Temple and Schur bounds for Fe₄ as a sulfide-bridged chain

Sites 1, 4 are Fe³⁺ (s = 5/2); sites 2, 3 are Fe²⁺ (s = 2). H = Σ J Sᵢ·Sⱼ over 3 bonds (model values, cm⁻¹):
J = 250 on 1–2
J = 200 on 3–4
J = 80 on 2–3
Bound E(S), the lowest energy of total spin S, and find the ground state's spin.

Bounds are rounded outwards (lower ones down, upper ones up), and the squared elements w and the terms of Schur's sum are rounded up. Errors and differences come from the printed numbers.

With S(…) summing spins, H is H₀ = 250 S₁·S₂ + 200 S₃·S₄ plus V = 80 S₂·S₃. If S(1,2) and S(3,4) have spins a and b, H₀ has Kambe's levels ε = 125 a(a+1) + 100 b(b+1) − 3318.75. Also 80 S₂·S₃ ≥ −80×2×(2 + 1) = −480.

By Weyl, a sector's nth level is at least its nth ε − 480; ρ is this bound for n = 2. Its first Kambe state has ⟨H⟩ = η ≥ E, where each bond of V adds J × projection factors × the dot product of the groups it joins. V's squared elements w to other states follow from 6j symbols, and only nonzero ones are listed. Temple gives E ≥ η − Σw/(ρ − η) if η < ρ. The Schur complement gives E ≥ L if L < ρ and Σ w/(ε − 480 − L) ≤ η − L.

S = 0, 5 multiplets: (a, b) = (1/2, 1/2) at ε = −3150, (3/2, 3/2) at −2475, (5/2, 5/2) at −1350, (7/2, 7/2) at 225, …
  η = −3150 + 80×(−4/3)×(−4/3)×(−3/4) = −9770/3, between −3256.67 and −3256.66, and ρ = −2955.
  To (3/2, 3/2) at −2475: w = 80²×98/9 < 69689
  Temple: E ≥ −3256.67 − 69689/301.66 ≥ −3487.7.
  Schur: L = −3409.9 works, as 69689/454.9 ≤ 153.2 ≤ 153.23.

S = 1, 13 multiplets: (a, b) = (1/2, 1/2) at ε = −3150, (1/2, 3/2) at −2850, (3/2, 1/2) at −2775, (3/2, 3/2) at −2475, …
  η = −3150 + 80×(−4/3)×(−4/3)×(1/4) = −28030/9, between −3114.45 and −3114.44, and ρ = −3330.
  To (1/2, 3/2) at −2850: w = 80²×224/81 < 17699
  To (3/2, 1/2) at −2775: w = 80²×224/81 < 17699
  To (3/2, 3/2) at −2475: w = 80²×490/81 < 38717
  Temple fails, as η ≥ ρ.
  Schur: L = −3443.6 works, as 17699/113.6 + 17699/188.6 + 38717/488.6 ≤ 155.81 + 93.85 + 79.25 = 328.91 ≤ 329.15.

S = 2, 18 multiplets: (a, b) = (1/2, 3/2) at ε = −2850, (3/2, 1/2) at −2775, (3/2, 3/2) at −2475, (1/2, 5/2) at −2350, …
  η = −2850 + 80×(−4/3)×(2/15)×(3/4) = −8582/3, between −2860.67 and −2860.66, and ρ = −3255.
  To (3/2, 1/2) at −2775: w = 80²×49/9 < 34845
  To (3/2, 3/2) at −2475: w = 80²×28/225 < 796.5
  To (1/2, 5/2) at −2350: w = 80²×64/25 = 16384
  To (3/2, 5/2) at −1975: w = 80²×98/25 = 25088
  Temple fails, as η ≥ ρ.
  Schur: L = −3338.9 works, as 34845/83.9 + 796.5/383.9 + 16384/508.9 + 25088/883.9 ≤ 415.32 + 2.08 + 32.2 + 28.39 = 477.99 ≤ 478.23. Weyl's −3330 is better.

Diagonalization certifies −3340.522 ≤ E(0) ≤ −3340.521. Errors from that upper end, relative to η − E ≈ −3256.66 + 3340.521 = 83.861, with Schur and Ritz keeping the lowest Kambe states exactly:
  Weyl: ≥ −3630 (345%)
  Temple: ≥ −3487.7 (176%)
  1 state: ≥ −3409.9 (83%), ≤ −3256.66 (100%)
  2 states: ≥ −3341.22 (0.83%), ≤ −3337.9 (3.1%)
  3 states: ≥ −3340.523 (<0.01%), ≤ −3340.508 (0.016%)
Second-order perturbation theory, −3256.66 − 69689/675 ≈ −3359.9, is too low by 23% of η − E.

For other spins Weyl gives E(3) ≥ −2955 from (3/2, 3/2), E(4) ≥ −2455 from (3/2, 5/2), E(5) ≥ −1830 from (5/2, 5/2), and no less for the rest. That leaves S = 0 and 1 open. With every sector diagonalized, E(0) ≤ −3340.521 and any other spin has E ≥ −3268.99, so 0 is lowest, by at least 71.531 cm⁻¹.